Weighted clusters for the spin-1/2 Heisenberg model in a field on a planar tiling (3³; 3⁶; 3⁸), J = (1, 1, 0.8), h = 2

Spins 1/2 sit on an infinite planar tiling with the polygons (3³; 3⁶; 3⁸) around its vertices. Its 2D cell has six sites (A1 to A3, B, C1, C2), and A2(1,−1) is A2 shifted by (1,−1) cells. Each cell's 18 bonds form three symmetry classes:
class 1, J₁ = 1: A1–A2, A1–A2(1,−1), A1–A3, A1–A3(0,−1), A2–A3, A2–A3(−1,0) (making a connected net)
class 2, J₂ = 1: A1–C1(0,−1), A1–C2, A2–C1(−1,0), A2–C2, A3–C1, A3–C2 (making a connected net)
class 3, J₃ = 0.8: A1–B, A1–B(1,0), A2–B, A2–B(0,1), A3–B(1,0), A3–B(0,1) (making a connected net)
H = Σ J Sᵢ·Sⱼ − h Σ Sᶻᵢ counts each bond once, with h = 2 and ħ = 1. Bound the ground-state energy per site, e.

Bounds are rounded outwards (lower ones down, upper ones up), and the levels in the term-by-term sum down. Unless stated otherwise, gaps and percentages come from the printed numbers.

Let c₁, c₂, c₃ be the means of ⟨S·S⟩ over each class and m(A), m(B), m(C) those of ⟨Sᶻ⟩ over each letter's sites. Then e = c₁ + c₂ + 0.8 c₃ − m(A) − (1/3)m(B) − (2/3)m(C). Let each bond take the field (5/19)|J| from an A site, (5/12)|J| from a B site and (2/3)|J| from a C site. One bond splits by its total Sᶻ, with levels −0.75, 0.25, −1/76, 39/76 in class 1; −0.25 ± √(0.5² + (23/114)²), −49/228, 163/228 in class 2; −0.2 ± √(0.4² + (7/114)²), −41/570, 269/570 in class 3. Term by term, e ≥ −0.75 − 0.7892 − 0.6047 = −2.1439.

Any state bounds e from above. These repeat a unit along the given cell vectors, perhaps with commuting or disjoint gates on top, so that interval arithmetic can evaluate them on the infinite lattice.
optimized unit | repeated by | e ≤
18 unentangled spins | (1,1) (1,−2) | −0.6568
18 spins with 54 commuting gates exp(−iθSᶻSᶻ), one a bond, in local axes | (1,1) (1,−2) | −0.7344
one 16-site and two 1-site clusters | (1,1) (1,−2) | −0.7256
one 16-site and two 1-site clusters joined by two 4-site gates | (1,1) (1,−2) | −0.7508

For Anderson's cluster bound, spread one cell's total couplings, 6 for c₁, 6 for c₂, 4.8 for c₃, −6 for m(A), −2 for m(B) and −4 for m(C), over the matching terms in a cluster, to make an operator W. Averaged over its symmetry copies, ⟨W⟩ = 6e in the ground state, so e ≥ λ/6 for its lowest eigenvalue λ. The weights can be tuned, and other terms added with weights that cancel over equivalent places, since neither changes that average. These are six of 50 clusters tried with tuned weights, each the best trade-off of bound and simplicity in its size range, except IV, picked as a weaker contrast:
I, A1 with five of its eight neighbours: A1, C2, A2, A3, B(1,0), A2(1,−1)
II, C1 with its three neighbours and four further sites: C1, A1(0,1), A3, A2(1,0), B(0,1), B(1,1), A2(0,1), A3(0,1)
III, a class-3 bond with eight of its ten neighbours: A1, B, A2, A3(0,−1), C2, C1(0,−1), A3, A2(1,−1), A2(0,−1), A3(−1,0)
IV, C1 with its three neighbours and six further sites: C1, A3, A1(0,1), A2(1,0), B(1,0), B(0,1), B(1,1), C2, C2(1,0), C2(0,1)
V, B with its six neighbours and five further sites: B, A1, A2, A3(0,−1), A1(−1,0), A2(0,−1), A3(−1,0), B(−1,0), A2(−1,0), A3(−1,−1), C2(−1,0), C1(−1,−1)
VI, a class-3 bond with its ten neighbours and two further sites: A1, B, A1(−1,0), B(1,0), A2, A3(0,−1), A3, A2(1,−1), C2, C1(0,−1), A2(0,−1), A3(−1,0), A1(0,−1), A1(−1,1)

The table has certified lower bounds on e, with the number of free weights in brackets. The gap is from a row's best bound to the best trial state's energy, relative to that energy's magnitude, 0.7508.
cluster | sites | bonds by class | equal weights | tuned weights | added pair terms | added three-site terms | gap | seconds
I | 6 | 4+3+3 | −1.0152 | −0.8724 (10) | −0.8658 (24) | −0.8398 (51) | 12% | 0.4
II | 8 | 6+3+6 | −0.9537 | −0.8292 (8) | −0.8271 (22) | −0.8155 (67) | 8.6% | 1
III | 10 | 8+6+5 | −1.0023 | −0.8157 (10) | −0.8130 (36) | −0.8033 (136) | 7.0% | 8
IV | 10 | 3+6+6 | −0.9104 | −0.8715 (2) | −0.8661 (6) | −0.8657 (15) | 15% | 2
V | 12 | 10+6+9 | −0.9526 | −0.8038 (16) | −0.7994 (62) | not run | 6.5% | 8
VI | 14 | 14+6+9 | −0.9761 | −0.7966 (19) | −0.7928 (85) | not run | 5.6% | 54
On VI, tuned weights close 80% of the gap from −0.9761 and added pair terms 1.7%. The 8 sites of II beat the 10 of IV by 0.0502.

Number the sites of III from 1 to 10. Each row's terms share its weight evenly.
for | terms | equal weight | mean in a ground state of that W | tuned weight
c₁ | 1–3, 1–4 | 1.5 | 0.154 | 2.37
c₁ | 1–7, 1–8 | 1.5 | −0.338 | 1.69
c₁ | 3–7, 4–8 | 1.5 | −0.357 | 1.31
c₁ | 3–10, 4–9 | 1.5 | −0.497 | 0.63
c₂ | 1–5, 1–6 | 2 | −0.315 | 2.17
c₂ | 3–5, 4–6 | 2 | −0.297 | 1.92
c₂ | 5–7, 6–8 | 2 | 0.247 | 1.91
c₃ | 1–2 | 0.96 | −0.366 | 1.33
c₃ | 2–3, 2–4 | 1.92 | −0.253 | 2.29
c₃ | 2–9, 2–10 | 1.92 | 0.191 | 1.18
m(A) | 1 | −6/7 | −0.353 | −2.08
m(A) | 3, 4 | −12/7 | −0.315 | −2.34
m(A) | 7, 8 | −12/7 | 0.426 | −1.15
m(A) | 9, 10 | −12/7 | 0.391 | −0.43
m(B) | 2 | −2 | 0.436 | −2
m(C) | 5, 6 | −4 | 0.457 | −4
Equal weights let m(A) be −0.353 on site 1 but 0.426 on the equivalent site 7. Tuning gives these two terms the weights −2.1 and −0.58, and both means become 0.021 in a mixture of the tuned W's lowest states. For total Sᶻ = −1, 0, 1, 2, 3, W's lowest levels are −4.6282, −4.8854, −4.8961, −4.8941, −4.7642, and no other sector goes below the least of them. With these rounded weights, interval Cholesky factorization proves W ≥ −4.8961, so e ≥ −0.8161. The table's −0.8157 comes from a separate certificate, with the weights tuned to seven decimals.

That optimum still tells apart operators that the lattice makes equivalent. Added terms equalize the sets (a), (b) and (c) in turn, each the best of up to four tried, using eight of the 26 further free weights.
set | added terms | mean just before its turn | weight
(a) | SˣSˣ + SʸSʸ on 1–3, 1–4 | −0.134 | −0.32
(a) | SˣSˣ + SʸSʸ on 1–7, 1–8 | −0.153 | −0.1
(a) | SˣSˣ + SʸSʸ on 3–7, 4–8 | −0.154 | −0.12
(a) | SˣSˣ + SʸSʸ on 3–10, 4–9 | −0.117 | 0.54
(b) | SˣSˣ + SʸSʸ on 1–9, 1–10 | 0.109 | 0
(b) | SˣSˣ + SʸSʸ on 3–4 | 0.108 | −0.12
(b) | SˣSˣ + SʸSʸ on 7–8 | 0.133 | 0.02
(b) | SˣSˣ + SʸSʸ on 9–10 | 0.141 | 0.1
(c) | SˣSˣ + SʸSʸ on 1–2 | −0.106 | −0.63
(c) | SˣSˣ + SʸSʸ on 2–3, 2–4 | −0.108 | −0.25
(c) | SˣSˣ + SʸSʸ on 2–9, 2–10 | −0.097 | 0.88
The 16 earlier weights are now 2.63, 1.74, 1.36, 0.27, 2.22, 1.94, 1.84, 1.79, 2.42, 0.59, −2.26, −2.39, −1.1, −0.25, −2, −4. With this rounding, W ≥ −4.8851, so e ≥ −0.8142, a gain of 0.0019. With unrounded weights, the three steps bring 45%, 15% and 40% of the gain. The table's −0.8130 comes from a separate certificate, with all 36 free weights tuned to seven decimals.

The best lower bound is the table's entry for VI with added pair terms, whose certificate isn't printed. So −0.7928 ≤ e ≤ −0.7508, which is 0.0940 to 0.1360 below the unentangled state's −0.6568.
uncertified mean | optimum of cluster VI | best trial state | difference × coefficient in e
c₁ | −0.2057 | −0.1851 | 0.0206
c₂ | −0.0506 | −0.0420 | 0.0086
c₃ | −0.1144 | −0.0728 | 0.0333
m(A) | 0.0189 | 0.0134 | 0.0055
m(B) | 0.3571 | 0.4129 | −0.0186
m(C) | 0.4606 | 0.4718 | −0.0075
The last column adds up to 0.0419, which differs from cluster VI's gap of 0.0420 owing to rounding.

Retuning cluster V, without added terms, at other values of h gives these bounds, beside some of its uncertified means:
h | e ≥ | m(A) | m(B) | m(C)
0.5 | −0.5555 | −0.11 | 0.29 | 0.36
1 | −0.6220 | −0.09 | 0.35 | 0.41
1.5 | −0.7035 | −0.06 | 0.36 | 0.43
2.5 | −0.9270 | 0.08 | 0.39 | 0.48
3 | −1.0735 | 0.16 | 0.43 | 0.49
4 | −1.4151 | 0.22 | 0.48 | 0.50
Used as a trial state at another h, the original ground state has energy e + (−0.5 m(A) − (1/6)m(B) − (1/3)m(C))(h − 2), which can't be below that row's bound. Since e ≤ −0.7508, h = 3 gives 0.5 m(A) + (1/6)m(B) + (1/3)m(C) ≤ (−1.0735 + 0.7508)/(−1) ≤ 0.323 and h = 0.5 gives 0.5 m(A) + (1/6)m(B) + (1/3)m(C) ≥ (−0.5555 + 0.7508)/1.5 ≥ 0.130.